Quantum Max Cut on a graph with 6 vertices and 7 edges

On 6 qubits, hᵢⱼ = (1 − SWAPᵢⱼ)/2 projects on a singlet. Bound the top eigenvalue λ of Σ hᵢⱼ over the 7 edges 1–2, 1–4, 2–3, 3–4, 4–5, 4–6, 5–6.

Bounds are rounded outwards (lower ones down, upper ones up). Percentages come from the printed bounds, and the share of λ that the matching achieves is rounded down.

Any state's score bounds λ from below. A maximum cut, {1,3,5,6} | {2,4}, misses 5–6, and scores 6/2 as a product state. Singlets on the matching 1–4, 2–3, 5–6 leave 1/4 on the other edges, and score 3 + 4/4 = 4.

From above, a star of d edges has Σh ≤ (d+1)/2, so the positive parts of 2⟨h⟩ − 1 form a fractional matching. Its dual, yᵢ + yⱼ ≥ 1 with y = 1 on {2,4,6} (0 elsewhere), gives λ ≤ (7 + 3)/2 = 5.

Squares of Hermitian operators are nonnegative, and expand by h² = h and {hᵢⱼ, hᵢₖ} = (hᵢⱼ + hᵢₖ − hⱼₖ)/2. Images are under the 4 symmetries generated by (5 6) and (1 3).
  (3 − 2(h₁₂ + h₁₄))² = 9 − 6(h₁₂ + h₁₄) − 2h₂₄, weight 1, 2 images
  (3 − 2(h₄₅ + h₄₆ + h₅₆))² = 9 − 6(h₄₅ + h₄₆ + h₅₆), weight 1
The weighted sum is ≥ 0, with constant 2×9 + 9 = 27. Dropping non-edges, each coefficient of −h should reach 6:
  1–2, 2–3: 6
  1–4, 3–4: 6
  4–5, 4–6: 6
  5–6: 6
So λ ≤ 27/6 = 4.5.

An eigenstate of total spin 0 attains this, so λ = 4.5 exactly, and the stars are 11% off. At level k of a hierarchy, a semidefinite program finds the best sum of squares of degree-k polynomials in Paulis or swaps:
  Pauli level 1 (8 moments): λ ≤ 5.8751, 31% off
  swap level 1 (25 moments): λ ≤ 4.50001, <0.001% off

Total spin 3 scores 0. For each lower total spin S, the top eigenvalue, and its bound from swap level 1 with ⟨hS²⟩ = S(S+1)⟨h⟩ imposed:
  S = 2, irrep [5,1], dimension 6 − 1 = 5: x/2 ≈ 2.618, where x² − 6x + 4 = 0; bound 2.619
  S = 1, irrep [4,2], dimension 15 − 6 = 9: x/2 ≈ 3.930, where x³ − 13x² + 46x − 44 = 0; bound 3.934
  S = 0, irrep [3,3], dimension 20 − 15 = 5: 4.5; bound 4.501
Only S = 0 has a bound reaching λ.

By the printed squares alone, the matching achieves 4/4.5 ≥ 88.8% of λ.